Raising a lower bound with cutting planes, one fixed square at a time: 6 electrons in 5 orbitals of [H₃C···H···CH=CH₂]⁻ with H1 1.31 Å from C2 and 1.31 Å from C6

The reacting complex [H₃C···H···CH=CH₂]⁻, with H1 1.31 Å from C2 and 1.31 Å from C6, in a straight line. Bond lengths in Å: C6–C7 1.32. We keep 6 electrons in 5 localized RHF/def2-SVP orbitals, and freeze the other 20. Filled in the mean field: 1 = σ(H1–C6), 2 = π(C6–C7), 3 = σ(H1–C2). Empty: 4 = π*(C6–C7), 5 = σ*(C2–H1–C6).

Let a_p and b_p remove an up and a down electron from orbital p, and E_pq = a_p†a_q + b_p†b_q. Then H = Σ h_pq E_pq + ½ Σ (pq|rs) (E_pq E_rs − δ_qr E_ps) is defined by these rounded integrals, with h_pq = h_qp and (pq|rs) = (qp|rs) = (rs|pq). Any others are set to zero. That can drop small repulsion integrals. With that and the rounding, this H is only a model of the active space. Energies are in millihartree.
h11 = −2271, h22 = −1697, h33 = −1892, h44 = −1558, h55 = −1407, h13 = −219, h15 = −11, h24 = −240, h35 = 213
(11|11) = 639, (11|22) = 360, (11|33) = 341, (11|44) = 441, (11|55) = 524, (22|22) = 444, (22|33) = 200, (22|44) = 451, (22|55) = 282, (33|33) = 611, (33|44) = 220, (33|55) = 518, (44|44) = 509, (44|55) = 335, (55|55) = 626
(12|12) = 17, (13|13) = 17, (14|14) = 37, (15|15) = 104, (24|24) = 126, (25|25) = 4, (35|35) = 106, (45|45) = 11
(11|13) = 23, (11|15) = 54, (11|24) = 108, (11|35) = −101, (22|13) = −4, (22|15) = 59, (22|24) = −23, (22|35) = −41, (33|13) = 26, (33|15) = −92, (33|24) = 35, (33|35) = 39, (44|13) = −6, (44|15) = 85, (44|24) = 26, (44|35) = −53, (55|13) = 47, (55|15) = −65, (55|24) = 75, (55|35) = −75
(12|14) = 23, (12|23) = −2, (12|25) = 7, (12|34) = −2, (12|45) = 11, (13|15) = −31, (13|35) = −30, (14|23) = −2, (14|25) = 11, (14|34) = −4, (14|45) = 18, (15|24) = 30, (15|35) = 11, (23|45) = −2, (24|35) = −17, (25|34) = −2, (25|45) = 7, (34|45) = −3

E₀ is the lowest energy of this finite-basis H for 6 electrons with total spin 0. ⟨H⟩ is linear in the moments γ_pq = ⟨E_pq⟩ and Γ(pq|rs) = ⟨E_pq E_rs⟩ − δ_qr γ_ps, the spin-free one- and two-electron reduced density matrices (RDMs). As H is real, we can take the state to be real, with γ_pq = γ_qp and Γ(pq|rs) = Γ(rs|pq) = Γ(qp|sr). Minimizing ⟨H⟩ over all values of the moments that meet a chosen set of necessary conditions is a semidefinite program, and gives a lower bound (the variational 2-RDM method, or bootstrap).

Our operators are the excitations E_pq, the triplet excitations M_pq = √6 b_p†a_q, the singlet pairs S_pq = b_q a_p + b_p a_q, the triplet pairs T_pq = √6 a_q a_p, the hole pairs S† and T†, and c_p = √2 a_p and c†. The square roots only clear fractions. Averaging a state over all directions of its spin leaves γ and Γ unchanged, so we always do so, for trial states too. Then γ and Γ determine the averages of our operators' products. Normal ordering gives
⟨E_pq†E_rs⟩ = δ_pr γ_qs + Γ(qp|rs)
⟨M_pq†M_rs⟩ = 3δ_pr γ_qs − Γ(qp|rs) − 2Γ(qs|rp)
⟨S_pq†S_rs⟩ = Γ(pr|qs) + Γ(ps|qr)
For holes, add 2δ_pq w_rs + 2δ_rs w_pq − δ_ps w_rq − δ_rq w_ps to each Γ(pq|rs), where w = δ − γ.

The N-representability conditions that we impose are:
- Sum rules, two for the number of electrons and one for the total spin: Σ γ_pp = 6, Σ_r Γ(pq|rr) = 5γ_pq and Σ_r Γ(pr|rq) = −γ_pq.
- Box bounds: 0 ≤ γ_pp ≤ 2, 0 ≤ Γ(pp|qq) ≤ 4, and any other γ is within ±1 and Γ within ±2.
- ⟨A†A⟩ ≥ 0 for each single operator A above.
- The square O†O has ⟨O†O⟩ ≥ 0 for every real combination O of the operators in a chosen basis, so that their moment matrix ⟨A†B⟩ is positive semidefinite. It has a block for each type of operator, and the constant 1 counts as type E. Complete blocks give the P (S, T), Q (S†, T†) and G (E, M) conditions.

This H is small enough to diagonalize, so we do that first. To make a trial state, we take the main kets of the exact lowest state, and optimize and round their amplitudes. This trial state, which we don't normalize, gives an upper bound. In its kets, pq creates the singlet pair a_p†b_q† + a_q†b_p†, and pp creates a_p†b_p†.
ψ = 200|11 22 33⟩ − 34|11 33 44⟩ − 11|11 22 55⟩ − 10|22 33 55⟩ − 7|22 33 44⟩ + 3|11 24 33⟩ + 3|12 33 45⟩ + 2|11 24 35⟩ + 2|11 44 55⟩ − 2|13 22 44⟩ − 2|15 24 33⟩ + 2|33 44 55⟩ + |15 33 44⟩
Its energy is U ≈ −6526.869, and its correlation energy, counted from its first ket, is 37. The orbitals hold 1.99, 1.94, 1.99, 0.06 and 0.01 electrons, each rounded separately. By the gap we mean U minus the lower bound, and by a gain or loss a rise or fall of the lower bound. We also solve with complete blocks beforehand, and use that bound and E₀ to judge our progress and decide when to stop.

We start with the operators that come nearest to annihilating ψ, those whose ⟨A†A⟩ in ψ is under 0.2 times its average over all states with this number and spin:
Block E: all but the constant, E11, E22, E33, E41, E42, E43, E51, E52 and E53
Block M: all but M41, M42, M43, M51, M52 and M53
Block S: all but S11, S12, S13, S22, S23 and S33
Block S†: all but S44†, S45† and S55†
Block T: all but T12, T13 and T23
Block T†: all but T25† and T45†
Block c: c4, c5
Block c†: c1†, c2†, c3†
The bound is then −7546.

Instead of enlarging the basis, we now add cutting planes: single conditions ⟨O†O⟩ ≥ 0, in which O has up to 5 terms with fixed coefficients. The most violated cut on a few operators is the lowest eigenvector of their moment matrix at the minimizer. We also try 1 − θ times that matrix plus θ times the trial state's, which favours an O that nearly annihilates ψ. The eigenvectors are scaled and rounded to integers.

If the square averages to −v at the minimizer and to s in ψ, then moving the minimizer a fraction v/(v + s) of the way to ψ satisfies the cut. So its gain has the ceiling gap × v/(v + s). At each step we search all the operators, in the basis or not, for small sets that give a violated cut, and shortlist up to ten by cheap estimates that use ψ. We make their cuts for θ = 0, 0.5, 0.8 and 0.95, and discard any that the minimizer satisfies. We try the rest by solving again, and keep the best. Those that we show or work through are picked afterwards: the winner, and a random sample that favours cuts from the same set. Choices are made before rounding, and ties or very near ties are broken arbitrarily. Gains, losses and computed bounds follow from the rounded gaps, so a very small gain or loss shows as zero. Moments, matrix entries, weights and other diagnostics are each rounded from unrounded values, so they can disagree in the last digits, or show as zero when small. Numbers are computed in floating point unless they are called proved. Proved bounds are rounded outwards, and the windows between them come from the printed numbers, as do percentages. By the minimizer we mean the optimal moments, taken near their analytic centre if they aren't unique.

Steps 1 to 6, showing only what we keep:
step | gap | θ | O | ⟨O†O⟩ | in ψ | ceiling | gain
1 | 1019 | 0.95 | 4 S22† + 2 S11† + S44† | −44 | 0.3 | 1012 | 242
2 | 777 | 0.95 | 8 M35 − M53 | −90 | 1.9 | 761 | 199
3 | 578 | 0.8 | 4 M15 − M51 | −42 | 3.8 | 530 | 180
4 | 398 | 0.95 | 11 M25 − M41 + M43 | −252 | 7.8 | 386 | 136
5 | 261.5 | 0.95 | 8 M24 + 5 M15 − 2 M42 − M53 | −377 | 8.6 | 256 | 102.5
6 | 159.0 | 0.8 | 5 T12† − T45† | −31 | 5.2 | 136 | 38.2

The dual solution is a certificate: it writes ⟨H⟩ as the bound plus nonnegative terms, such as weighted squares. A term's slack is its value in ψ, so the slacks add up to the gap and show where the bound, or ψ, falls short. In a tight certificate, an operator's square can therefore have a large weight only if the operator nearly annihilates ψ. A certificate's split into squares isn't unique, so squares that we quote in different places can come from different splits.

Step 7. The gap is 120.8. We try 30 cuts, and show 6.
The minimizer has Γ(14|14) = 2 (−0.07 in ψ; coefficient 37 in ⟨H⟩, counting every term with this moment) and Γ(14|34) = 2 (0.02 in ψ; coefficient −8 in ⟨H⟩). For A = M14, B = M34 and C = M41,
⟨A†A⟩ = 3γ44 − 2Γ(11|44) − Γ(14|41) = 0.29
⟨A†B⟩ = −2Γ(13|44) − Γ(14|43) = −0.14, ⟨B†B⟩ = 3γ44 − 2Γ(33|44) − Γ(34|43) = 0.065
⟨A†C⟩ = −3Γ(14|14) = −6, ⟨B†C⟩ = −3Γ(14|34) = −6, ⟨C†C⟩ = 3γ11 − 2Γ(11|44) − Γ(14|41) = 4.44
In ψ, these entries are 0.01; 0.00, 0.00; 0.20, −0.06, 5.80.
θ | O | ⟨O†O⟩ | in ψ | ceiling | gain
0 | A + B + C | −19 | 6.1 | 91 | 9.8
0.8 | 2A + 2B + C | −43 | 6.4 | 105 | 10.6
0.95 | 11B + 4A + C | −175 | 6.2 | 117 | 18.5
0.5 | M15 − M24 + M35 + M42 − M53 | −47 | 9.5 | 100 | 16.2
0.8 | 3 S44 − S13 + S22 | −40 | 2.8 | 113 | 26.7
0.95 | 5 S44 + S22 | −29 | 0.2 | 120 | 11.0
We keep the square of 3 S44 − S13 + S22. To see why S44 and S22 go together, note that S44|11 33 44⟩ = S22|11 22 33⟩. These kets have amplitudes −34 and 200 in ψ, so they cancel in S44 + 0.17 S22. Its square averages to 0.0058 in ψ, against 0.12 for S44 alone.

Step 8. The gap is 94.1. We try 32 cuts, and show 7.
Slack in each block or other part of the certificate, leaving out any that rounds to zero: box bounds 37, E 5, M 5, cuts 42, S† 4, T† 1.
The minimizer has Γ(15|35) = −2 (0.00 in ψ; coefficient 22 in ⟨H⟩). For A = S13† and B = S55†,
⟨A†A⟩ = 2 − γ11 − γ33 + Γ(11|33) + Γ(13|31) = 0.216
⟨A†B⟩ = 2Γ(15|35) = −4, ⟨B†B⟩ = 4 − 4γ55 + 2Γ(55|55) = 3.28
In ψ, these entries are 0.0004; 0, 3.97.
θ | O | ⟨O†O⟩ | in ψ | ceiling | gain
0 | 3A + 2B | −33 | 16 | 63 | 11.4
0.5 | 2A + B | −12 | 4.0 | 71 | 12.6
0.8 | 4A + B | −25 | 4.0 | 81 | 12.3
0.95 | 15A + B | −68 | 4.1 | 89 | 1.0
0 | M24 − M35 − M42 + M51 | −30 | 10 | 71 | 1.3
0 | 2 S55 + S13 + S22 | −25 | 5.9 | 76 | 12.4
0 | S13 + S55 | −5.7 | 2.0 | 70 | 12.1
We keep the square of 2 S13† + S55†. Since S13† puts an electron into the nearly full σ(H1–C2), it nearly annihilates ψ, and its square averages to only 0.0004 there.

Step 9. The gap is 81.5. We try 30 cuts, and show 6.
The minimizer has Γ(25|25) = −2 (0.00 in ψ; coefficient 4 in ⟨H⟩) and Γ(24|35) = 2 (0.04 in ψ; coefficient −34 in ⟨H⟩). For A = M25, B = M34 and C = M52,
⟨A†A⟩ = 3γ55 − 2Γ(22|55) − Γ(25|52) = 0.46
⟨A†B⟩ = −2Γ(23|45) − Γ(25|43) = −0.01, ⟨B†B⟩ = 3γ44 − 2Γ(33|44) − Γ(34|43) = 0.08
⟨A†C⟩ = −3Γ(25|25) = 6, ⟨B†C⟩ = −2Γ(24|35) − Γ(25|34) = −4.61, ⟨C†C⟩ = 3γ22 − 2Γ(22|55) − Γ(25|52) = 4.55
In ψ, these entries are 0.01; −0.001, 0.002; 0.00, −0.06, 5.79.
θ | O | ⟨O†O⟩ | in ψ | ceiling | gain
0 | A − B − C | −16 | 5.7 | 60 | 7.8
0.8 | 2A − 2B − C | −36 | 5.6 | 71 | 9.6
0.95 | 10B − 5A + C | −127 | 5.1 | 78 | 7.4
0 | E14 − E25 − E52 | −4.7 | 2.0 | 57 | 5.2
0.5 | 2 E24 − 2 E35 + E42 − E53 | −24 | 2.2 | 75 | 7.7
0.8 | 6 S33† + S55† | −19 | 1.8 | 74 | 0.2
We keep the square of 2 M25 − 2 M34 − M52. Since M34 puts an electron into the nearly full σ(H1–C2), it nearly annihilates ψ, and its square averages to only 0.0017 there.

Step 10. The gap is 71.9. We try 21 cuts, and show 8.
Terms with most slack, taking at most one from each block: the square of M15 − 0.25 M51 with weight 69 has 17; the square of T12† − 0.2 T45† with weight 36 has 8.
The minimizer has Γ(35|35) = −2 (−0.11 in ψ; coefficient 106 in ⟨H⟩). For A = S33, B = S55 and C = S35,
⟨A†A⟩ = 2Γ(33|33) = 1.78
⟨A†B⟩ = 2Γ(35|35) = −4, ⟨B†B⟩ = 2Γ(55|55) = 1.105
⟨A†C⟩ = 2Γ(33|35) = 1.856, ⟨B†C⟩ = 2Γ(35|55) = −0.021, ⟨C†C⟩ = Γ(33|55) + Γ(35|53) = 0.182
In ψ, these entries are 3.99; −0.22, 0.02; 0.00, 0, 0.008.
θ | O | ⟨O†O⟩ | in ψ | ceiling | gain
0 | 2A + 2B − C | −28 | 14 | 48 | 0.2
0.5 | A − C + B | −8.6 | 3.6 | 51 | 0.5
0.8 | 3C − 3B − A | −21 | 2.9 | 63 | 1.8
0.95 | 12C − 5B − A | −26 | 3.4 | 64 | 1.0
0.5 | 2 E35 + E53 | −4.9 | 1.6 | 54 | 0.2
0.8 | 4 M14 − M41 | −29 | 4.4 | 62 | 0.2
0.8 | 3 M35 − M53 | −19 | 4.2 | 59 | 0.2
0.5 | 2 S55 + S33 | −10 | 3.2 | 54 | 0.2
We keep the square of 3 S35 − 3 S55 − S33.

Step 11. The gap is 70.1. We try 17 cuts, and show 6.
Slack by part: box bounds 6, E 5, M 6, cuts 48, S† 4, T† 1.
The minimizer has Γ(15|35) = −0.5 (0.00 in ψ; coefficient 22 in ⟨H⟩). For A = S55 and B = S13,
⟨A†A⟩ = 2Γ(55|55) = 0
⟨A†B⟩ = 2Γ(15|35) = −1, ⟨B†B⟩ = Γ(11|33) + Γ(13|31) = 2
In ψ, these entries are 0.022; 0, 1.98.
θ | O | ⟨O†O⟩ | in ψ | ceiling | gain
0 | 2A + B | −2.0 | 2.1 | 34 | 1.0
0.5 | 4A + B | −6.0 | 2.3 | 51 | 0.6
0.8 | 7A + B | −12 | 3.1 | 56 | 0.4
0.8 | 4 E24 − E53 | −14 | 2.6 | 59 | 2.7
0.8 | 4 E35 − E42 | −14 | 1.7 | 63 | 4.1
0.95 | 17 T23† − T45† | −130 | 4.1 | 68 | 2.2
We keep the square of 4 E35 − E42.

Step 12. The gap is 66.0. We try 19 cuts, and show 7.
The minimizer has Γ(14|14) = −2 (−0.07 in ψ; coefficient 37 in ⟨H⟩). For A = M14 and B = M41,
⟨A†A⟩ = 3γ44 − 2Γ(11|44) − Γ(14|41) = 0
⟨A†B⟩ = −3Γ(14|14) = 6, ⟨B†B⟩ = 3γ11 − 2Γ(11|44) − Γ(14|41) = 6
In ψ, these entries are 0.012; 0.20, 5.80.
θ | O | ⟨O†O⟩ | in ψ | ceiling | gain
0 | 2A − B | −18 | 5.0 | 52 | 1.2
0.8 | 4A − B | −42 | 4.4 | 60 | 1.3
0.95 | 10A − B | −114 | 3.0 | 64 | 1.1
0.8 | 14 M15 − M53 | −36 | 9.2 | 53 | 0.1
0.8 | 14 M35 − M51 | −36 | 9.5 | 52 | 0.1
0 | 2 S55 + S13 | −2.0 | 2.1 | 32 | 0.3
0 | 4 S13† + S55† | −4.0 | 4.0 | 33 | 0.3
We keep the square of 4 M14 − M41.

Step 13. The gap is 64.7. We try 30 cuts, and show 9.
The minimizer has Γ(15|35) = −0.5 (0.00 in ψ; coefficient 22 in ⟨H⟩). For A = E15, B = E35, C = E51 and D = E53,
⟨A†A⟩ = γ55 + Γ(15|51) = 0
⟨A†B⟩ = Γ(15|53) = 0, ⟨B†B⟩ = γ55 + Γ(35|53) = 0
⟨A†C⟩ = Γ(15|15) = −0.25, ⟨B†C⟩ = Γ(15|35) = −0.5, ⟨C†C⟩ = γ11 + Γ(15|51) = 2
⟨A†D⟩ = Γ(15|35) = −0.5, ⟨B†D⟩ = Γ(35|35) = −0.125, ⟨C†D⟩ = γ13 + Γ(15|53) = 0, ⟨D†D⟩ = γ33 + Γ(35|53) = 2
In ψ, these entries are 0.007; −0.001, 0.007; −0.10, 0, 1.98; 0, −0.11, 0, 1.99.
θ | O | ⟨O†O⟩ | in ψ | ceiling | gain
0 | 3A + 3B + C + D | −4.3 | 2.8 | 39 | 2.8
0.5 | 5A + 4B + C + D | −8.5 | 2.3 | 51 | 3.7
0.8 | 8A + 8B + C + D | −18 | 1.4 | 60 | 4.4
0.95 | 14B + 12A + C + D | −31 | 0.5 | 64 | 0.2
0 | 7 E15 + 2 E53 + E51 | −7.5 | 8.9 | 30 | 1.5
0.95 | 14 M15 + 13 M35 − M51 − M53 | −100 | 1.3 | 64 | 0.2
0.8 | 14 M35 − M51 | −36 | 9.5 | 51 | 0.1
0.5 | 4 S55 + S13 | −6.0 | 2.3 | 47 | 0.1
0.95 | 40 S13† + S55† | −76 | 4.6 | 61 | 0.1
We keep the square of 8 E15 + 8 E35 + E51 + E53. Note that E35|11 22 55⟩ = E53|11 22 33⟩. These kets have amplitudes −11 and 200 in ψ, so they cancel in E35 + 0.055 E53. Its square averages to 0.00079 in ψ, against 0.0068 for E35 alone.

Step 14. The gap is 60.3. We try 31 cuts, and show 6.
The minimizer has Γ(25|25) = −0.56 (0.00 in ψ; coefficient 4 in ⟨H⟩). For A = S55 and B = S22,
⟨A†A⟩ = 2Γ(55|55) = 0
⟨A†B⟩ = 2Γ(25|25) = −1.115, ⟨B†B⟩ = 2Γ(22|22) = 4
In ψ, these entries are 0.022; 0.00, 3.88.
θ | O | ⟨O†O⟩ | in ψ | ceiling | gain
0 | 4A + B | −4.9 | 4.2 | 32 | 0.1
0.5 | 6A + B | −9.4 | 4.7 | 40 | 0.1
0.8 | 12A + B | −23 | 7.0 | 46 | 0.1
0.8 | 9 E15 + 7 E24 + 2 E42 + E51 | −20 | 0.8 | 58 | 12.6
0.8 | 13 E25 + E52 | −12 | 2.0 | 52 | 0.2
0.8 | 13 M15 − M51 | −13 | 0.9 | 56 | 0.1
We keep the square of 9 E15 + 7 E24 + 2 E42 + E51. Note that E15|22 33 55⟩ = E51|11 22 33⟩. These kets have amplitudes −10 and 200 in ψ, so they cancel in E15 + 0.05 E51. Its square averages to 0.0025 in ψ, against 0.0075 for E15 alone.

Step 15. The gap is 47.7. We try 22 cuts, and show 8.
Terms with most slack: the square of M15 − 0.25 M51 with weight 57 has 14; the square of E15 − 0.79 E55 + 0.61 E44 + 0.46 E13 + … with weight 70 has 4.2; the square of M25 − 0.09 M41 + 0.09 M43 with weight 62 has 4.0.
The minimizer has Γ(24|24) = −1.25 (−0.33 in ψ; coefficient 126 in ⟨H⟩). For A = E24 and B = E42,
⟨A†A⟩ = γ44 + Γ(24|42) = 0
⟨A†B⟩ = Γ(24|24) = −1.25, ⟨B†B⟩ = γ22 + Γ(24|42) = 2
In ψ, these entries are 0.0601; −0.3293, 1.94.
θ | O | ⟨O†O⟩ | in ψ | ceiling | gain
0 | 2A + B | −3.0 | 0.86 | 37 | 0.1
0.5 | 3A + B | −5.5 | 0.51 | 44 | 0.2
0.8 | 4A + B | −8.0 | 0.27 | 46 | 0.2
0.95 | 5A + B | −10 | 0.1 | 47 | 0.2
0.8 | 4 M24 − M42 | −24 | 0.6 | 47 | 0.2
0.5 | 3 S44 + S22 | −11 | 1.0 | 44 | 0.2
0 | S11† − S22† − S44† | −9.0 | 2.9 | 36 | 0.1
0.8 | 4 S22† + S44† | −16 | 0.4 | 47 | 0.2
We keep the square of 5 E24 + E42. Note that E24|11 33 44⟩ = E42|11 22 33⟩. These kets have amplitudes −34 and 200 in ψ, so they cancel in E24 + 0.17 E42. Its square averages to 0.0042 in ψ, against 0.060 for E24 alone.

Step 16. The gap is 47.5. We try 27 cuts, and show 8.
Slack by part: box bounds 0.1, single operators 0.5, E 5.0, cuts 33.2, M 3.7, S 0.4, S† 3.7, T† 0.9.
The minimizer has Γ(25|25) = −0.40 (0.00 in ψ; coefficient 4 in ⟨H⟩) and Γ(14|34) = 0.30 (0.02 in ψ; coefficient −8 in ⟨H⟩). For A = S44, B = S55, C = S13 and D = S22,
⟨A†A⟩ = 2Γ(44|44) = 0
⟨A†B⟩ = 2Γ(45|45) = 0, ⟨B†B⟩ = 2Γ(55|55) = 0
⟨A†C⟩ = 2Γ(14|34) = 0.60, ⟨B†C⟩ = 2Γ(15|35) = 0.125, ⟨C†C⟩ = Γ(11|33) + Γ(13|31) = 2
⟨A†D⟩ = 2Γ(24|24) = −0.40, ⟨B†D⟩ = 2Γ(25|25) = −0.80, ⟨C†D⟩ = 2Γ(12|32) = 0, ⟨D†D⟩ = 2Γ(22|22) = 4
In ψ, these entries are 0.1177; 0.0067, 0.022; 0.039, 0, 1.98; −0.659, −0.001, −0.01, 3.88.
θ | O | ⟨O†O⟩ | in ψ | ceiling | gain
0 | 3A + 3B − C + D | −5.6 | 3.1 | 31 | 1.9
0.5 | 5A + 4B − C + D | −11 | 2.5 | 39 | 2.9
0.8 | 10A + 6B + 2D − C | −31 | 3.7 | 42 | 2.5
0.95 | 23A + 4D − C + B | −42 | 3.7 | 44 | 1.9
0 | 5 M15 − 4 M31 − M51 | −6.5 | 3.7 | 30 | 0.6
0.95 | 17 M15 − M51 | −19 | 0.5 | 46 | 1.2
0.5 | 7 S44 + 7 S55 + 2 S22 + S11 − S13 | −32 | 5.4 | 41 | 2.3
0.5 | 5 S22† + 4 S11† + S44† + S55† | −10 | 2.5 | 38 | 1.9
We keep the square of 5 S44 + 4 S55 − S13 + S22.

Step 17. The gap is 44.6. We try 28 cuts, and show 8.
The minimizer has Γ(11|35) = 0.42 (0.00 in ψ; coefficient −202 in ⟨H⟩) and Γ(15|15) = −0.25 (−0.10 in ψ; coefficient 104 in ⟨H⟩). For A = M15, B = M31 and C = M51,
⟨A†A⟩ = 3γ55 − 2Γ(11|55) − Γ(15|51) = 0
⟨A†B⟩ = −3Γ(13|15) = 0, ⟨B†B⟩ = 3γ11 − 2Γ(11|33) − Γ(13|31) = 0
⟨A†C⟩ = −3Γ(15|15) = 0.75, ⟨B†C⟩ = −2Γ(11|35) − Γ(13|51) = −0.62, ⟨C†C⟩ = 3γ11 − 2Γ(11|55) − Γ(15|51) = 6
In ψ, these entries are 0.0163; 0, 0.02; 0.299, 0.00, 5.95.
θ | O | ⟨O†O⟩ | in ψ | ceiling | gain
0 | 5A − 4B − C | −6.5 | 3.7 | 28.4 | 0.5
0.5 | 7A − 4B − C | −9.5 | 2.9 | 34 | 0.8
0.8 | 12A − 4B − C | −17 | 1.4 | 41 | 0.8
0.95 | 17A − 2B − C | −22 | 0.6 | 43 | 0.6
0.5 | 6 E14 − 6 E25 − E43 + E52 | −8.9 | 3.4 | 32 | 1.0
0 | 8 E35 − E22 − E42 + E53 | −5.5 | 5.9 | 21.5 | 0.2
0 | 5 M15 + 4 M24 − M42 − M51 | −9.4 | 3.2 | 33 | 2.3
0.5 | 10 M15 − M51 | −9.0 | 1.6 | 38 | 0.9
We keep the square of 5 M15 + 4 M24 − M42 − M51. Note that M24|11 33 44⟩ = −M42|11 22 33⟩. These kets have amplitudes −34 and 200 in ψ, so they cancel in M24 − 0.17 M42. Its square averages to 0.0016 in ψ, against 0.17 for M24 alone.

Steps 18 to 21, showing only what we keep:
step | gap | θ | O | ⟨O†O⟩ | in ψ | ceiling | gain
18 | 42.3 | 0.8 | 10 S55 + S11 + S33 | −13 | 1.8 | 37 | 13.0
19 | 29.33 | 0 | 7 E35 − E42 | −1.5 | 1.7 | 13.7 | 2.19
20 | 27.14 | 0.95 | 11 E35 − 9 E24 − 2 E42 + E53 | −28 | 0.5 | 26.7 | 3.75
21 | 23.39 | 0.95 | 40 M14 − 2 M41 + M43 | −180 | 11 | 22.0 | 1.67

With 21 cuts, the bound is −6548.59 and the gap is 21.72. We stop here to keep the program small. These are the cuts' weights in the final certificate, and what each is now worth:
step | gain when added | weight now | loss if removed now
1 | 242 | 3.9 | 53.4
2 | 199 | 0.44 | 11.2
3 | 180 | 0 | 0.00
4 | 136 | 0.18 | 7.47
5 | 102.5 | 0 | 0.00
6 | 38.2 | 0 | 0.00
7 | 26.7 | 0 | 0.00
8 | 12.6 | 0 | 0.00
9 | 9.6 | 0 | 0.00
10 | 1.8 | 0.17 | 1.59
11 | 4.1 | 0 | 0.00
12 | 1.3 | 0 | 0.00
13 | 4.4 | 0.81 | 12.0
14 | 12.6 | 0.86 | 20.1
15 | 0.2 | 0.78 | 0.59
16 | 2.9 | 0.25 | 1.97
17 | 2.3 | 0.50 | 3.86
18 | 13.0 | 1.5 | 13.3
19 | 2.19 | 0 | 0.00
20 | 3.75 | 0.42 | 5.42
21 | 1.67 | 0.013 | 1.67
Putting the cuts' terms into the basis instead (16 more operators), so that the solver can choose the coefficients, leaves a gap of 4.09.

Completing every block, which gives all of P, Q and G, would leave a gap of 2.794. Adding the T1 and T2 conditions as well, ⟨O†O + OO†⟩ ≥ 0 for every cubic O, would leave 0.363.

The sum-of-squares certificate for the conditions that we chose, rounded to rational numbers and verified in exact arithmetic, proves E₀ ≥ −6548.60.

With the trial state, we have proved −6548.60 ≤ E₀ ≤ −6526.86, a window of 21.74, or 59% of ψ's correlation energy. Our earlier diagonalization gave E₀ ≈ −6527.23, so the lower bound is off by 21.37 and the upper by 0.37.